The ground-state spin of Ni₈Cu₅ as a 13-site fragment of the kagome lattice

Sites 1, 6, 7, 8, 13 are Cu²⁺ (s = 1/2); sites 2, 3, 4, 5, 9, 10, 11, 12 are Ni²⁺ (s = 1). H = Σ J Sᵢ·Sⱼ over 16 bonds (model values, cm⁻¹):
J = 40 on 1–4, 4–6, 5–7, 5–8, 6–9, 7–9, 8–10, 10–13
J = 10 on 6–7, 7–8
J = −4 on 2–3, 2–5, 3–5, 9–11, 9–12, 11–12
Without diagonalizing, which total spin from 1/2 to 21/2 has the least energy E(S)? M is the total Sᶻ.

Bounds are rounded outwards (lower ones down, upper ones up). Differences and the percentage come from the printed bounds.

Lieb–Mattis fails on the loop 5–7–8–5, with its 3 antiferromagnetic bonds. A best collinear state turns 2, 3, 4, 5, 9, 10, 11, 12 down and frustrates 6–7, 7–8, for an energy −189 + 2×5 = −179 and |M| = 11/2. A matrix-product state certifies E(11/2) ≤ −268.23. Any sector with a lower bound above that is out.

Split H − 49M into solvable pieces, whose minima add up to a lower bound. S(A) sums the spins on the sites A, and a ⊗ b → c gives the sizes of two spins and of their sum. M′ is a piece's own M:
  18 S₁·S₄ − 27M′ is least at 1/2 ⊗ 1 → 1/2: 18×(−1) − 27×(1/2) = −31.5; likewise S₁₀·S₁₃
  −4 S₂·S₃ is least at 1 ⊗ 1 → 2: 4×(−1) = −4; likewise S₁₁·S₁₂
  −4 S₂·S₅ is least at 1 ⊗ 1 → 2: 4×(−1) = −4; likewise S₃·S₅, S₉·S₁₁ and S₉·S₁₂
  2 S₅·S₇ − 3M′ is least at 1 ⊗ 1/2 → 1/2: 2×(−1) − 3×(1/2) = −3.5; likewise S₇·S₉
  10 S₅·S₈ − 15M′ is least at 1 ⊗ 1/2 → 1/2: 10×(−1) − 15×(1/2) = −17.5; likewise S₆·S₉
  22 S₄·S(1,6) − 22M′ is least at 1 ⊗ 1 → 0: 22×(−2) − 22×0 = −44; likewise S₁₀·S(8,13)
  2 S₅·S(7,8) − 2M′ is least at 1 ⊗ 1 → 0: 2×(−2) − 2×0 = −4; likewise S₉·S(6,7)
  18 S₆·S(4,9) is least at 1/2 ⊗ 2 → 3/2: 18×(−1.5) = −27; likewise S₈·S(5,10)
  26 S₇·S(5,9) − 19M′ is least at 1/2 ⊗ 2 → 3/2: 26×(−1.5) − 19×(3/2) = −67.5
  5 S(5,7,8)² − 10M′ is least at spin 0: 5×0 − 10×0 = 0; likewise S(6,7,9)²
Bonds in several pieces get their full J: 22 + 18 = 40 on 1–4, 4–6; 26 + 10 + 2×2 = 40 on 5–7; 18 + 2×10 + 2 = 40 on 5–8 (and bonds equivalent by symmetry). The pieces' fields total 27 + 22 = 49 on 1, 4, 10, 13; 0 on 2, 3, 11, 12; 19 + 15 + 10 + 3 + 2 = 49 on 5, 9; 22 + 15 + 10 + 2 = 49 on 6, 8; 19 + 2×10 + 2×3 + 2×2 = 49 on 7. The field missing on single spins costs at most 4×49×1 = 196. Subtract the squares' s(s+1) terms, 35. The sum is −2×31.5 − 2×4 − 4×4 − 2×3.5 − 2×17.5 − 2×44 − 2×4 − 2×27 − 67.5 − 196 − 35 = −577.5, so at M = S, E(S) ≥ −577.5 + 49S. That reaches −268.23 at S ≈ 6.31, and excludes S ≥ 13/2.

A moment bound minimizes ⟨H⟩ requiring only ⟨O†O⟩ ≥ 0 for spin polynomials O of a given degree (at degree 3, scalars and vectors on connected sites), and that S² acts as S(S+1) in the moments used. Optimality adds two facts about a sector's lowest state: ⟨[H, Sᵢ·Sⱼ×Sₖ]⟩ = 0, and ⟨[O, [H, O]]⟩ ≥ 0 for O = Σ c Sᵢ·Sⱼ. Certified bounds on E(S) (costs are for S = 11/2), with a dash where one wasn't run:
S | multiplets | degree 1 (31 moments, <0.1 s) ≥ | degree 2 (793, 0.6 s) ≥ | + optimality (793, 1 s) ≥ | + degree 3 (1426, 2 s) ≥ | trial ≤
1/2 | 4181 | −397.63 | −258.49 | – | – | –
3/2 | 6828 | −403.02 | −261.56 | – | – | –
5/2 | 7277 | −407.87 | −263.83 | – | – | –
7/2 | 5960 | −412.43 | −265.87 | – | – | –
9/2 | 3917 | −416.77 | −267.80 | −266.92 | −266.22 | −265.97
11/2 | 2084 | −420.92 | −269.40 | −268.76 | −268.31 | −268.23
13/2 | 889 | −424.92 | −227.76 | −225.38 | −220.63 | −218.27
The spins not listed are already excluded.

Degree 1 removes none; degree 2 removes S = 1/2 to 9/2. E(11/2) is enclosed to 0.08 cm⁻¹ (0.030% of 268.23). So the ground state has S = 11/2, as the collinear state suggests. The lowest level of another spin lies between −266.22 + 268.23 = 2.01 and −265.97 + 268.31 = 2.34 cm⁻¹ higher.

Uncertified mean ⟨Sᶻᵢ⟩ at M = S = 11/2 in the last relaxation (trial state in brackets): −0.17 (−0.17) on {1,13}, 1.00 (1.00) on {2,3,11,12}, 0.51 (0.51) on {4,10}, 0.81 (0.81) on {5,9}, −0.25 (−0.25) on {6,8}, −0.31 (−0.31) on {7}. Over all sites they add up to M, apart from rounding.